Casimir bounds for Fe₅ as a sulfide-bridged cubane with a dangling site

All 5 sites are Fe³⁺ (s = 5/2). H = Σ J Sᵢ·Sⱼ over 7 bonds (model values, cm⁻¹):
J = 300 on 1–2, 1–4
J = 250 on 3–4, 4–5
J = 200 on 1–3, 2–3, 2–4
Bound E₀, the lowest of its 7776 energies, by splitting H into solvable pieces.

Bounds are rounded outwards (lower ones down, upper ones up). Gaps, the slack and its shares come from the printed numbers.

If H is a sum of pieces, E₀ is at least the sum of their lowest eigenvalues. S(A) sums the spins on the sites A, so S(A)² = Σ s(s+1) + 2Σ Sᵢ·Sⱼ. Two such spins of sizes a and b, coupled to c (written a ⊗ b → c), have S(A)·S(B) = [c(c+1) − a(a+1) − b(b+1)]/2.

Minimizing each bond, E₀ ≥ −2×300×(5/2)×(5/2 + 1) − 3×200×(5/2)×(5/2 + 1) − 2×250×(5/2)×(5/2 + 1) = −14875. That would need S₄·S(1,2,3,5) = −4×8.75 = −35, below its minimum −27.5.

A star is a site with some of its neighbours. A linear program shares the couplings among stars:
  200 S₄·S(1,2,3,5) ≥ −200×(5/2)×(10 + 1) = −5500
  50 S₁·S(2,3,4) ≥ −50×(5/2)×(15/2 + 1) = −1062.5
  50 S₃·S(1,2,4) ≥ −50×(5/2)×(15/2 + 1) = −1062.5
  100 S₁·S(2,3) ≥ −100×(5/2)×(5 + 1) = −1500
  150 S₂·S(1,3) ≥ −150×(5/2)×(5 + 1) = −2250
  50 S₄·S(1,5) ≥ −50×(5/2)×(5 + 1) = −750
Pairs in several pieces get their full J: 150 + 100 + 50 = 300 on 1–2; 100 + 2×50 = 200 on 1–3; 200 + 2×50 = 300 on 1–4; 150 + 50 = 200 on 2–3; 200 + 50 = 250 on 3–4, 4–5. So E₀ ≥ −5500 − 1062.5 − 1062.5 − 1500 − 2250 − 750 = −12125. No weights do better: ⟨Sᵢ·Sⱼ⟩ = −7.5 on 1–2, 1–3, 2–3; −6.25 on 1–4, 2–4, 3–4; −8.75 on 4–5 obeys all such inequalities at this energy. But it makes S(1,2,3,4)² = 35 + 2×(−3×7.5 − 3×6.25) = −47.5, below its minimum 0.

Adding triangles and tetrahedra:
  100 S(1,2,3,4)² ≥ 0
  100 S₁·S(2,4) ≥ −100×(5/2)×(5 + 1) = −1500
  50 S₄·S(3,5) ≥ −50×(5/2)×(5 + 1) = −750
  200 S₄·S₅ ≥ −200×(5/2)×(5/2 + 1) = −1750
Pairs in several pieces get their full J: 200 + 100 = 300 on 1–2, 1–4; 200 + 50 = 250 on 3–4, 4–5. Subtract the squares' s(s+1) terms, 400×8.75 = 3500. So E₀ ≥ −1500 − 750 − 1750 − 3500 = −7500. Bicliques such as S(1,2)·S(3,4) gain nothing.

S(A)², S(B)² and S(A)·S(B) commute, so mixed pieces are solvable too, bonded or not:
  250 S₄·S(1,2,3,5) + 55 S(1,2,3,5)² is least at 5/2 ⊗ 5 → 5/2: 250×(−15) + 55×30 = −2100
  −110 S₅·S(1,2,3) + 45 S(1,2,3)² is least at 5/2 ⊗ 5/2 → 5: −110×6.25 + 45×8.75 = −293.75
  50 S₁·S(2,4) − 25 S(2,4)² is least at 5/2 ⊗ 5 → 5/2: 50×(−15) − 25×30 = −1500
  50 S₁·S₂ ≥ −50×(5/2)×(5/2 + 1) = −437.5
Pairs in several pieces get their full J: 110 + 90 + 2×50 = 300 on 1–2; 110 + 90 = 200 on 1–3, 2–3; 250 + 50 = 300 on 1–4; 110 − 110 = 0 on 1–5, 2–5, 3–5; 250 − 50 = 200 on 2–4. Subtract the squares' s(s+1) terms, 305×8.75 = 2668.75. So E₀ ≥ −2100 − 293.75 − 1500 − 437.5 − 2668.75 = −7000.

Any state's mean energy bounds E₀ from above. A collinear state with 2, 4 down frustrates 1–3, 2–4 and gives −2×1875 − 2×1562.5 − 1250 + 2×1250 = −5625. In a coupled state Sᵢ acts as gᵢS(A) (projection theorem), with g = 1 at first. Joining A to B adds the energy K times the product S(A)·S(B), where K = Σ J gᵢgⱼ over the bonds between them:
  Align S(1,3) to 5: g = 1/2, inner bonds 200×6.25 = 1250.
  S(1,3) with S₂, 5 ⊗ 5/2 → 5/2: product (8.75 − 30 − 8.75)/2 = −15, K = 300×(1/2) + 200×(1/2) = 250, energy −3750; g scales by (30 − 15)/8.75 = 12/7 and −5/7.
  S(1,2,3) with S₅, 5/2 ⊗ 5/2 → 5: product (30 − 8.75 − 8.75)/2 = 6.25, K = 0, energy 0; g scales by 1/2 and 1/2.
  S(1,2,3,5) with S₄, 5 ⊗ 5/2 → 5/2: product (8.75 − 30 − 8.75)/2 = −15, K = 300×(3/7) + 200×(−5/14) + 250×(3/7) + 250×(1/2) = 2025/7, energy −30375/7.
So E₀ ≤ 1250 − 3750 − 30375/7 = −47875/7, with S = 5/2.

method | certified E₀ | relative gap to −6882.3
7 bonds | ≥ −14875.0 | 116%
+ 23 stars | ≥ −12125.0 | 76%
+ 5 triangles and tetrahedra | ≥ −7500.0 | 9.0%
+ 3 bicliques | ≥ −7500.0 | 9.0%
4 pieces as above | ≥ −7000.0 | 1.7%
SDP, ⟨O†O⟩ ≥ 0 for O linear in the spins (10 moments, <0.1 s) | ≥ −7875.1 | 14%
SDP, O quadratic (65 moments, <0.1 s) | ≥ −6886.2 | 0.057%
collinear | ≤ −5625.0 | 18%
coupled | ≤ −6839.2 | 0.63%
diagonalization (blocks ≤ 120, <0.1 s) | −6882.4 to −6882.3 | 0

Uncertified ⟨Sᵢ·Sⱼ⟩ in the ground state (coupled state in brackets): −7.88 (−7.50) on 1–2, 6.06 (6.25) on 1–3, −6.52 (−6.43) on 1–4, −6.88 (−7.50) on 2–3, 5.77 (5.36) on 2–4, −6.90 (−6.43) on 3–4, −7.30 (−7.50) on 4–5. The last split's slack, −6882.3 + 7000 = 117.7, divides among its pieces by how far their means in that state (from unrounded correlations) exceed their minima:
piece | mean | minimum | share
50 S₁·S(2,4) − 25 S(2,4)² | −1446.4 | −1500 | 46%
50 S₁·S₂ | −394.2 | −437.5 | 37%
−110 S₅·S(1,2,3) + 45 S(1,2,3)² | −280 | −293.75 | 12%
250 S₄·S(1,2,3,5) + 55 S(1,2,3,5)² | −2092.9 | −2100 | 6%
Rounding makes the shares total 101%.

Diagonalization finds S = 5/2 for the ground state. It puts other total spins, led by 3/2, above −6553.7, so at least 328.6 cm⁻¹ higher.